Squares of differential operators for a position-dependent mass

(a) On the line, with p = −i d/dx, let H = (1/2)px²p + p² + x² − (1/2)x. Enclose E₀, the infimum of ⟨H⟩.
(b) As in (a), with H = (1/2)px²p + p² + x² − x.
(c) As in (a), with H = (1/2)px²p + p² + x² − 2x.

Bounds are rounded outwards (lower ones down, upper ones up). Gaps and percentages come from the rounded numbers as printed.

(a) H is real, so take ψ real. Products are reduced by parts: ∫fψψ′ = −½∫f′ψ².

The squares
  (1/2)‖xψ′‖² = ⟨(1/2)px²p⟩
  ‖ψ′ + xψ − (1/4)ψ‖² = ⟨p² + x² − (1/2)x − 15/16⟩
add up to ⟨H − 15/16⟩, so E₀ ≥ 15/16 > 0.937.

Mixing xψ′ into the squares does better:
  (1/2)‖xψ′ + (1/2)ψ‖² = ⟨(1/2)px²p − 1/8⟩
  ‖ψ′ + xψ − (1/4)ψ‖² = ⟨p² + x² − (1/2)x − 15/16⟩
These add up to ⟨H − 17/16⟩, so E₀ ≥ 17/16 > 1.062.

The state e^(−(x − 1/4)²/2) has ⟨px²p⟩ = 25/32, ⟨p²⟩ = 1/2, ⟨x²⟩ = 9/16 and ⟨x⟩ = 1/4, so E₀ ≤ 25/64 + 1/2 + 9/16 − 1/8 = 85/64 < 1.329.

So 1.062 ≤ E₀ ≤ 1.329, a gap of 24% of the height above the least value of H's Weyl symbol (1.10). Numerically (uncertified) E₀ ≈ 1.2913. On the same scale the lower bounds 0.937 and 1.062 miss it by 32% and 21%, and the upper by 3.4%.

(b) The squares
  (1/2)‖xψ′‖² = ⟨(1/2)px²p⟩
  ‖ψ′ + xψ − (1/2)ψ‖² = ⟨p² + x² − x − 3/4⟩
add up to ⟨H − 3/4⟩, so E₀ ≥ 3/4 = 0.75.

Mixing xψ′ into the squares does better:
  (1/2)‖xψ′ + (1/2)xψ + (1/3)ψ‖² = ⟨(1/2)px²p + (1/8)x² − (1/3)x − 1/9⟩
  ‖ψ′ + (11/12)xψ − (1/3)ψ‖² = ⟨p² + (121/144)x² − (11/18)x − 29/36⟩
  (5/144)‖xψ − (4/5)ψ‖² = ⟨(5/144)x² − (1/18)x + 1/45⟩
These add up to ⟨H − 161/180⟩, so E₀ ≥ 161/180 > 0.894.

The state e^(−(x − 1/2)²/2) has ⟨px²p⟩ = 7/8, ⟨p²⟩ = 1/2, ⟨x²⟩ = 3/4 and ⟨x⟩ = 1/2, so E₀ ≤ 7/16 + 1/2 + 3/4 − 1/2 = 19/16 < 1.188.

So 0.894 ≤ E₀ ≤ 1.188, a gap of 26% of the height above the least value of H's Weyl symbol (1.13). Numerically (uncertified) E₀ ≈ 1.1322. On the same scale the lower bounds 0.750 and 0.894 miss it by 34% and 21%, and the upper by 4.9%.

(c) The squares
  (1/2)‖xψ′‖² = ⟨(1/2)px²p⟩
  ‖ψ′ + xψ − ψ‖² = ⟨p² + x² − 2x⟩
add up to ⟨H⟩, so E₀ ≥ 0.

Mixing xψ′ into the squares does better:
  (1/2)‖xψ′ + (16/25)xψ − (2/25)ψ‖² = ⟨(1/2)px²p + (128/625)x² − (432/625)x + 27/625⟩
  ‖ψ′ + (22/25)xψ − (18/25)ψ‖² = ⟨p² + (484/625)x² − (792/625)x − 226/625⟩
  (13/625)‖xψ − ψ‖² = ⟨(13/625)x² − (26/625)x + 13/625⟩
These add up to ⟨H − 186/625⟩, so E₀ ≥ 186/625 > 0.297.

The state e^(−(x − 2/3)²/2) has ⟨px²p⟩ = 35/36, ⟨p²⟩ = 1/2, ⟨x²⟩ = 17/18 and ⟨x⟩ = 2/3, so E₀ ≤ 35/72 + 1/2 + 17/18 − 4/3 = 43/72 < 0.598.

So 0.297 ≤ E₀ ≤ 0.598, a gap of 24% of the height above the least value of H's Weyl symbol (1.24). Numerically (uncertified) E₀ ≈ 0.4925. On the same scale the lower bounds 0.000 and 0.297 miss it by 40% and 16%, and the upper by 8.5%.